Cutting an acyclic C₁₄H₁₆ non-Kekulé diradical into fragments: lower bounds in the Hubbard model

The molecule is C₁₄H₁₆, with the SMILES [CH2]C(=C)C=CC(C=C)=CC([CH2])=CC=C. Its 14 carbons, numbered in that order, have one π orbital each, and the 13 bonds are 1–2–3, 4–5–6–7–8, 9–10–11, 12–13–14, 2–4, 6–9 and 10–12. The Hamiltonian is H = −t Σ hᵢⱼ + U Σ nᵢ↑nᵢ↓, where hᵢⱼ = Σσ (c†ᵢσ cⱼσ + h.c.) hops along a bond. Here t = 1 and U = 8, so energies are in units of t.

We bound E₀, the lowest energy of this finite lattice model with 14 π electrons, using interacting pieces of at most five atoms.

Bounds are rounded outwards (lower ones down, upper ones up, after a tiny safety margin that can shift even round values). Gaps and percentages come from the printed numbers.

From above, the best determinant found, which breaks spin symmetry with |n↑ − n↓| up to 0.97, gives −3.191 and a matrix-product state of bond dimension 200 gives E₀ ≤ −4.211, with a hopping energy of −7.97. For a lower bound, put xᵢ = nᵢ − 1 and qᵢ = xᵢ²/2. Since Σxᵢ = 0, the on-site terms equal 8Σqᵢ. If H is cut into pieces, E₀ is at least the sum of their lowest eigenvalues, each taken over all electron numbers N and spins S (Anderson's bound).

Start with the bonds. Each term is shared equally among those of the 13 pieces that contain it. Like pieces share a row.

piece | how many | N, S | energy ≥
−h₁₂ + 8q₁ + (8/3)q₂ | 3 | 2, 0 | −0.66667
−h₂₄ + (8/3)q₂ + 4q₄ | 6 | 2, 0 | −0.93675
−h₄₅ + 4(q₄ + q₅) | 2 | 2, 0 | −0.82843
−h₇₈ + 4q₇ + 8q₈ | 2 | 2, 0 | −0.60556

So E₀ ≥ −3×0.66667 − 6×0.93675 − 2×0.82843 − 2×0.60556 = −10.48849. The pieces' ground states disagree: ⟨q₇⟩ is 0.042 in {7, 8} but 0.090 in {6, 7} (the symmetry-averaged trial state has 0.037). Moving a little of a term to the piece where it contributes the higher energy raises the sum.

The next table tunes the shares, then adds a free-electron piece that spans the whole graph (its minimum is −Σ|one-electron levels|), and then lets overlapping pieces trade terms Sᵢ·Sⱼ, xᵢxⱼ and longer hops that cancel in the sum. A piece that lies inside a larger one is dropped.

pieces | how many | atoms in each | equal | tuned | free piece | trades | gap/hopping energy | seconds
bonds | 13 | 2 | −10.489 | −10.210 | −9.810 | −9.810 | 70% | 2.6
stars (an atom and its neighbours) | 9 | 3–4 | −5.974 | −4.805 | −4.805 | −4.709 | 6.2% | 5.1
connected triples | 15 | 3 | −6.614 | −5.596 | −5.596 | −5.477 | 16% | 7.2
connected sets of four | 17 | 4 | −6.361 | −4.682 | −4.682 | −4.517 | 3.8% | 19
bonds with all their neighbours | 8 | 4–5 | −5.780 | −4.477 | −4.477 | −4.408 | 2.5% | 15

For the bonds with all their neighbours, the three steps remove 83%, 0% and 4% of the equal shares' gap.

Here is a whole certificate on the bonds with all their neighbours, with the shares from the column “tuned” rounded. A piece's slack is its mean in the trial state less its bound.

piece | copies | N, S | energy ≥ | slack
−(h₁₂ + h₂₃ + h₂₄) − 0.45h₄₅ + 8(q₁ + q₂ + q₃) + 7.38q₄ − 0.24q₅ | 1 | 5, 1/2 | −1.130 | 0.023
0.02q₄ + 0.03q₅ | 1 | 2, 0 or 2, 1 | −0.001 | 0.003
−0.55h₄₅ − 0.82h₅₆ − 0.26h₆₇ − 0.38h₆₉ + 0.6q₄ + 8.24q₅ + 5.05q₆ − 0.03q₇ + 0.79q₉ | 1 | 4, 0 or 6, 0 | −0.697 | 0.089
−0.18h₅₆ − 0.74h₆₇ − 0.23h₆₉ − h₇₈ − 0.03q₅ + 3.12q₆ + 8.03q₇ + 8q₈ + 0.49q₉ | 1 | 4, 0 or 6, 0 | −0.777 | 0.032
0.02(q₆ + q₉) | 1 | 2, 0 or 2, 1 | −0.001 | 0.003
−0.39h₆₉ − 0.91h₉,₁₀ − 0.85h₁₀,₁₁ − 0.54h₁₀,₁₂ − 0.19q₆ + 6.64q₉ + 7.02q₁₀ + 6.76q₁₁ + 0.74q₁₂ | 1 | 5, 1/2 | −0.919 | 0.070
−0.09h₉,₁₀ − 0.15h₁₀,₁₁ − 0.14h₁₀,₁₂ − 0.05h₁₂,₁₃ + 0.06q₉ + 1.13q₁₀ + 1.24q₁₁ + 1.05q₁₂ − 0.02q₁₃ | 1 | 5, 1/2 | −0.145 | 0.012
−0.32h₁₀,₁₂ − 0.95h₁₂,₁₃ − h₁₃,₁₄ − 0.15q₁₀ + 6.21q₁₂ + 8.02q₁₃ + 8q₁₄ | 1 | 3, 1/2 or 5, 1/2 | −0.819 | 0.045

So E₀ ≥ −1.130 − 0.001 − 0.697 − 0.777 − 0.001 − 0.919 − 0.145 − 0.819 = −4.489. The slacks add up to 0.277, which is this certificate's gap up to rounding, and 32% of that lies in the piece on {4, 5, 6, 7, 9}. The best entry in the table of all the cuts gives −4.408 ≤ E₀ ≤ −4.211.